Combining N-representability conditions on a budget: 10 electrons in 8 orbitals of the molecule CS[SiH3] with its C–H6 bond stretched to 1.55 Å

The molecule CH₆SSi (SMILES CS[SiH3]), with its C–H6 bond stretched from 1.09 to 1.55 Å. Bond lengths in Å: C–S 1.82; S–Si 2.14. We keep 10 electrons in 8 localized RHF/def2-SVP orbitals, and freeze the other 32. Filled in the mean field: 1 = σ(C–S), 2 = σ(S–Si), 3 = sp(S), 4 = p(S), 5 = σ(C–H6). Empty: 6 = σ*(C–H6), 7 = σ*(S–Si), 8 = σ*(C–S).

H = Σ h_pq E_pq + ½ Σ (pq|rs)(E_pq E_rs − δ_qr E_ps), where E_pq = a_p†a_q + b_p†b_q, and a and b annihilate up and down electrons. Our bounds are for this finite model, defined by these rounded integrals, with h_pq = h_qp, (pq|rs) = (qp|rs) = (rs|pq) and all others zero. Repulsion integrals under 15 were replaced by their mean field. All energies are in millihartree.
h11 = −4109, h22 = −3826, h33 = −3830, h44 = −3581, h55 = −2980, h66 = −2617, h77 = −2590, h88 = −3340, h12 = −177, h13 = −192, h15 = −89, h16 = −47, h18 = 193, h23 = −235, h24 = 1, h25 = −18, h27 = −468, h28 = 53, h35 = 21, h36 = 11, h37 = −52, h38 = 171, h45 = 80, h46 = −68, h56 = −361, h58 = −148, h67 = −18, h68 = −25, h78 = −27
(11|11) = 605, (11|22) = 355, (11|33) = 364, (11|44) = 380, (11|55) = 339, (11|66) = 362, (11|77) = 279, (11|88) = 521, (22|22) = 570, (22|33) = 366, (22|44) = 404, (22|55) = 210, (22|66) = 213, (22|77) = 401, (22|88) = 344, (33|33) = 572, (33|44) = 440, (33|55) = 196, (33|66) = 204, (33|77) = 302, (33|88) = 375, (44|44) = 456, (44|55) = 217, (44|66) = 223, (44|77) = 310, (44|88) = 366, (55|55) = 548, (55|66) = 530, (55|77) = 182, (55|88) = 337, (66|66) = 554, (66|77) = 183, (66|88) = 365, (77|77) = 358, (77|88) = 272, (88|88) = 502
(12|12) = 18, (13|13) = 22, (14|14) = 23, (16|16) = 15, (18|18) = 127, (23|23) = 20, (24|24) = 39, (27|27) = 75, (28|28) = 18, (34|34) = 72, (37|37) = 28, (38|38) = 42, (48|48) = 18, (56|56) = 157, (68|68) = 20
(11|12) = 32, (11|13) = 34, (11|18) = 37, (11|27) = 66, (11|28) = −27, (11|38) = −57, (11|45) = −18, (11|56) = 94, (11|58) = 23, (22|17) = 16, (22|18) = −68, (22|23) = 33, (22|27) = 44, (22|28) = −15, (22|37) = 45, (22|46) = 21, (22|56) = 25, (22|58) = 16, (33|17) = −16, (33|18) = −89, (33|27) = 88, (33|28) = 16, (33|36) = 19, (33|37) = −22, (33|46) = 28, (33|56) = 31, (33|58) = 18, (33|78) = 23, (44|13) = 15, (44|18) = −71, (44|23) = 24, (44|27) = 75, (44|46) = 25, (44|56) = 31, (44|58) = 17, (55|12) = 15, (55|15) = 21, (55|16) = 23, (55|18) = 84, (55|36) = −15, (55|38) = −28, (55|46) = −28, (66|15) = 16, (66|16) = 18, (66|18) = 98, (66|27) = 17, (66|38) = −31, (66|46) = −29, (77|18) = −46, (77|37) = 26, (77|56) = 17, (88|12) = 17, (88|13) = 17, (88|18) = 46, (88|27) = 65, (88|28) = −15, (88|38) = −36, (88|56) = 100, (88|58) = 15
(12|28) = −16, (13|38) = −27, (14|34) = 17, (14|48) = −17, (16|68) = 15, (18|27) = −26, (18|46) = −18, (18|56) = 46, (23|27) = 15, (23|37) = 19, (23|38) = 16, (24|34) = 28, (24|47) = 15, (37|38) = 17

What is the best lower bound on the energy E of the lowest singlet that we can find, if the conditions that we add to P, Q and G may cost 8000 in all? The variational 2-RDM (two-electron reduced density matrix) lower bound, or bootstrap, is a semidefinite program. Its unknowns are the one- and two-body moments (expectation values), and it minimizes ⟨H⟩ under conditions that the true state meets. The moments that it finds, the minimizer, need not be those of any state. They can be taken real, and averaged over spin rotations. We start with the sum rules ⟨N⟩ = 10, ⟨E_pq N⟩ = 10⟨E_pq⟩ and ⟨S²⟩ = 0, and with ⟨O†O⟩ ≥ 0 for every O that removes two electrons (the P condition), adds two (Q) or moves one (G).

For orbital 1, say, α1 = a1†a1, β1 = b1†b1, α1′ = 1 − α1, n1 = E11, and m1 = 2 − n1. A configuration lists the number of electrons in each orbital. The upper bound comes from a truncated configuration-interaction (CI) trial state, here multireference CISD (up to two electrons moved from 22222000, 22220200 or 02222002), at −21258.427. Its main configurations, with their weights rounded down, are 22222000 95.1%, 22220200 2.8%, 02222002 0.79%, 20222020 0.34%, 12221101 0.23%, 11222011 0.09%. We build several such states with the help of full CI, which is affordable here, and pick one with a small error. Full CI also guides the search, by showing how much is left to gain. Numbers are computed in floating point unless they are called proved. Proved bounds are rounded outwards. Unproved energies and gains can be off by 1 in their last digit, as we round them so that they add up. Working uses the printed numbers, an expectation value given without working uses the unrounded moments, and a 0 may be a small number rounded.

P, Q and G give −21261.072, which leaves a gap of 2.645. We show a few of the moments, rounded, in units of 10⁻⁴. We mostly pick ones that differ a lot from the trial state's, or that a test below depends on.
moment | meaning | trial state | minimizer
m1m5 | holes in σ(C–S) times holes in σ(C–H6) | 40 | 220
m5n6 | holes in σ(C–H6) times electrons in σ*(C–H6) | 1213 | 1261
m5n7 | holes in σ(C–H6) times electrons in σ*(S–Si) | 8 | 153
m5n8 | holes in σ(C–H6) times electrons in σ*(C–S) | 41 | 227
n7n8 | electrons in σ*(S–Si) times electrons in σ*(C–S) | 16 | 162
E72² | a pair from σ(S–Si) to σ*(S–Si) | −1196 | −1321
E61E85 | electrons from σ(C–S) to σ*(C–H6) and from σ(C–H6) to σ*(C–S) | 520 | 729
Against the trial state, the minimizer changes the terms of H that move no electrons by +5.81. Among the others, it saves most on moving two electrons from σ(C–S) and σ(C–H6) to σ*(C–H6) and σ*(C–S) (−0.95), then a pair from σ(S–Si) to σ*(S–Si) (−0.94), then a pair from σ(C–H6) to σ*(C–H6) (−0.59).
With K = n6 + n7 + n8 electrons excited, ⟨K(K − 1)⟩/⟨K⟩ would be 1 for double excitations alone. It is 1.05 in the trial state and 1.83 in the minimizer, whose excitations come in larger bunches.

Erdahl's T1 condition is ⟨O†O + OO†⟩ ≥ 0 for any sum O of products of three annihilators. The three-body terms cancel. T2 is like T1, but for products of a creator followed by two annihilators. The negative eigenvalues of the whole T1 matrix, over spin orbitals, add up to −951 in those units, with most weight on products of the orbitals 568 (11%), 168 (10%), 257 (7%) and 567 (5%). Those of T2 add up to −5176, led by 5†16 (4%), 5†18 (3%), 1†56 (3%) and 5†56 (2%).

To find the numbered tests, we scan thousands of simple inequalities at the minimizer, and pick a few that it breaks, favouring short ones with a large estimated gain.

(1) X = α6 + β6 + α8 − α5′ − β5′ takes integer values, so X(X − 1) ≥ 0.
⟨½X(X − 1)⟩ = ⟨α5′ + β5′ + α5′β5′ − α5′α6 − β5′α6 − α5′β6 − β5′β6 − α5′α8 − β5′α8 + α6β6 + α6α8 + β6α8⟩ = 322 + 322 + 304 − 321 − 310 − 310 − 321 − 60 − 53 + 314 + 52 + 48 = −13, which is impossible. The trial state gives 5.1.

(2) This tests the amplitude for moving two electrons from σ(C–S) and σ*(C–H6) to σ(C–H6) and σ*(C–S) with the T1 operators u = b5a6a8, v = a5a6b8 and w = a1a6b6, writing (u,v) for ⟨u†v + vu†⟩.
(u,u) = ⟨β5α6α8 + β5′α6′α8′⟩ = ⟨β5′ − β5′α6 − β5′α8 + α6α8⟩ = 322 − 310 − 53 + 52 = 11
(v,v) = ⟨α5α6β8 + α5′α6′β8′⟩ = ⟨α5′ − α5′α6 − α5′β8 + α6β8⟩ = 322 − 321 − 53 + 48 = −4, which is already impossible
(w,w) = ⟨α1α6β6 + α1′α6′β6′⟩ = ⟨α1′ − α1′α6 − α1′β6 + α6β6⟩ = 121 − 55 − 53 + 314 = 327
(u,v) = ⟨−a5†b8†b5a8⟩ = −7
(u,w) = ⟨−a8†b5†b6a1⟩ = −77
(v,w) = ⟨a5†b8†b6a1⟩ = 20
For O = 5u + 4v + w, (O,O) = 25(11) + 16(−4) + 327 + 40(−7) + 10(−77) + 8(20) = −352, which is impossible. The trial state gives 162.

(3) This tests the spins and occupations of σ(C–H6), σ*(C–H6) and σ*(C–S) with the T1 operators u = a5b6a8 and v = b5a6a8.
(u,u) = ⟨α5β6α8 + α5′β6′α8′⟩ = ⟨α5′ − α5′β6 − α5′α8 + β6α8⟩ = 322 − 310 − 60 + 48 = 0
(v,v) = ⟨β5α6α8 + β5′α6′α8′⟩ = ⟨β5′ − β5′α6 − β5′α8 + α6α8⟩ = 322 − 310 − 53 + 52 = 11
(u,v) = ⟨−a5†b6†b5a6⟩ = −11
For O = 3u + 2v, (O,O) = 9(0) + 4(11) + 12(−11) = −88, which is impossible. The trial state gives 38.

(4) X = α6 + α8 − α5′ takes integer values, so X(X − 1) ≥ 0.
⟨½X(X − 1)⟩ = ⟨α5′ − α5′α6 − α5′α8 + α6α8⟩ = 322 − 321 − 60 + 52 = −7, which is impossible. The trial state gives 2.

T2′ extends T2 by letting each of its two squares add its own single annihilators, on any of the same orbitals, to O. Braces limit O to some orbitals. Three sets in braces give the orbitals for each of O's three factors. We can ask that a few orbitals have a positive reduced density matrix, with only the electron numbers and spins that the other orbitals can complete. Its higher moments are new unknowns, shared with any other condition on those orbitals.
A condition's cost is its number of Lagrange multipliers: one for an equation or inequality, and r(r + 1)/2 for each spin block with r rows, which makes 6304 for P, Q and G. Its least eigenvalue is that of its matrix at the current minimizer, in the moments' units, with a row for each distinct product of operators. Its gain is the rise in the bound when we add it and solve again. A density matrix has a row for each allowed state. Higher moments are chosen to make the least eigenvalue as large as possible, even where kept conditions share them.
These are the candidates, each tried on its own. Some come from the tests. The others are of types drawn at random, with any orbitals picked from many choices for a large estimated gain, at this minimizer or at the one with another candidate added.
condition | cost | least eigenvalue | gain
(a) density matrix of {5,6,8} | 105 | −2.4 | 0.242
(b) (1) for every choice of orbitals | 168 | – | 0.029
(c) T1 on {1,3,6}{5,6,8}{1,2,3,4,5,6} | 2629 | −31 | 0.632
(d) T1 on {1,2,4,5,6,8} | 2695 | −43 | 0.694
(e) T1 on {1,3,4,5,6,8} | 2695 | −29 | 0.699
(f) T1 on {1,7,8}{1,2,3,5}{2,6,7,8} | 2793 | −24 | 0.277
(g) T1 on {1,3,6}{3,4,5,6}{1,2,4,5,6,8} | 3487 | −30 | 0.598
(h) T2′ on {1,2,5,7,8}†{1,2,7,8}{1,2,7,8} | 4560 | −28 | 0.357

Do the gains add? We try some pairs.
conditions | cost | sum of their gains | gain together
(b) and (e) | 2863 | 0.728 | 0.703
(b) and (g) | 3655 | 0.627 | 0.600
(b) and (h) | 4728 | 0.386 | 0.357
(c) and (d) | 5324 | 1.326 | 0.727
(c) and (e) | 5324 | 1.331 | 0.741
(c) and (g) | 6116 | 1.230 | 0.633
(c) and (h) | 7189 | 0.989 | 0.879
(d) and (f) | 5488 | 0.971 | 0.821
(d) and (g) | 6182 | 1.292 | 0.713
(e) and (h) | 7255 | 1.056 | 0.990
(f) and (h) | 7353 | 0.634 | 0.471
(g) and (h) | 8047 | 0.955 | 0.872
Of these pairs, (c) and (d) overlap most, by 0.599. No pair gains much more than its parts.

These are all the combinations that fit the budget and leave no room for another candidate.
conditions | cost | sum of their gains | gain together
(a), (b), (c) and (d) | 5597 | 1.597 | 0.738
(a), (b), (c) and (e) | 5597 | 1.602 | 0.759
(a), (b), (c) and (f) | 5695 | 1.180 | 0.788
(a), (b), (c) and (g) | 6389 | 1.501 | 0.667
(a), (b), (c) and (h) | 7462 | 1.260 | 0.887
(a), (b), (d) and (e) | 5663 | 1.664 | 0.780
(a), (b), (d) and (f) | 5761 | 1.242 | 0.829
(a), (b), (d) and (g) | 6455 | 1.563 | 0.728
(a), (b), (d) and (h) | 7528 | 1.322 | 0.942
(a), (b), (e) and (f) | 5761 | 1.247 | 0.893
(a), (b), (e) and (g) | 6455 | 1.568 | 0.728
(a), (b), (e) and (h) | 7528 | 1.327 | 0.990
(a), (b), (f) and (g) | 6553 | 1.146 | 0.780
(a), (b), (f) and (h) | 7626 | 0.905 | 0.690
We keep (a), (b), (e) and (h). Adding up the separate gains would have chosen (a), (b), (d) and (e), and lost 0.210.

The gap is now 1.655. What is still wrong with the minimizer? The unit is now 10⁻⁵.
moment | meaning | trial state | minimizer
m1n6 | holes in σ(C–S) times electrons in σ*(C–H6) | 523 | 953
m5n7 | holes in σ(C–H6) times electrons in σ*(S–Si) | 76 | 1198
m5n8 | holes in σ(C–H6) times electrons in σ*(C–S) | 413 | 865
n6n7 | electrons in σ*(C–H6) times electrons in σ*(S–Si) | 73 | 1205
E61E85 | electrons from σ(C–S) to σ*(C–H6) and from σ(C–H6) to σ*(C–S) | 5196 | 6056
Against the trial state, the minimizer changes the terms of H that move no electrons by +4.25. Among the others, it saves most on moving two electrons from σ(C–S) and σ(C–H6) to σ*(C–H6) and σ*(C–S) (−0.63), then a pair from σ(S–Si) to σ*(S–Si) (−0.60), then an electron from σ(S–Si) to sp(S) (−0.42).
⟨K(K − 1)⟩/⟨K⟩ is 1.41, against 1.05 in the trial state.

The negative eigenvalues of T1 add up to −3606, led by 168 (9%), 257 (9%), 156 (6%) and 568 (6%). Those of T2 add up to −19832, led by 6†56 (3%), 5†56 (3%), 8†56 (3%) and 5†26 (2%).

(5) X = α6 + α8 − α1′ − α5′ takes integer values, so X(X − 1) ≥ 0.
⟨½X(X − 1)⟩ = ⟨α1′ + α5′ + α1′α5′ − α1′α6 − α1′α8 − α5′α6 − α5′α8 + α6α8⟩ = 1150 + 3180 + 170 − 248 − 1125 − 3164 − 229 + 244 = −22, which is impossible. The trial state gives 3.8.

(6) This tests the amplitude for moving an electron from σ*(C–H6) to σ*(S–Si) with the T1 operators u = a1a6a8, v = a1a7a8 and w = a2a6a8.
(u,u) = ⟨α1α6α8 + α1′α6′α8′⟩ = ⟨α1′ − α1′α6 − α1′α8 + α6α8⟩ = 1150 − 248 − 1125 + 244 = 21
(v,v) = ⟨α1α7α8 + α1′α7′α8′⟩ = ⟨α1′ − α1′α7 − α1′α8 + α7α8⟩ = 1150 − 71 − 1125 + 145 = 99
(w,w) = ⟨α2α6α8 + α2′α6′α8′⟩ = ⟨α2′ − α2′α6 − α2′α8 + α6α8⟩ = 546 − 238 − 103 + 244 = 449
(u,v) = ⟨−a7†a6α1′ + a7†a6α8⟩ = −16 + (−84) = −100
(u,w) = ⟨−a2†a1 + a2†a1α6 + a2†a1α8⟩ = −123 + 145 + 83 = 105
(v,w) = ⟨a1†a7†a6a2⟩ = 20
For O = 5u + 3v − w, (O,O) = 25(21) + 9(99) + 449 + 30(−100) − 10(105) − 6(20) = −2305, which is impossible. The trial state gives 880.

Leaving out each addition in turn would lose 0.000, 0.000, 0.417 and 0.279. So (1) for every choice of orbitals, for one, could now be dropped. For comparison, P, Q and G would leave 1.280 with all of T1 at a cost of 15792, or 0.215 with all of T2′ at a cost of 164856.

For the conditions that we kept, the Lagrange multipliers write H as a constant plus terms with nonnegative expectation values (a sum-of-squares certificate, too long to print). Rounding them and the trial state, checking in exact arithmetic and rounding the result outwards proves −21260.082 ≤ E ≤ −21258.426.
Evaluating the certificate in the trial state shows where the remaining gap is, rounded so as to add up: 0.065 in P, 0.349 in Q, 0.829 in G, 0.210 in T1 on {1,3,4,5,6,8} and 0.202 in T2′ on {1,2,5,7,8}†{1,2,7,8}{1,2,7,8}. The other conditions have under 0.001 each. Full CI gives −21258.560, so 0.133 of the gap is the trial state's own error.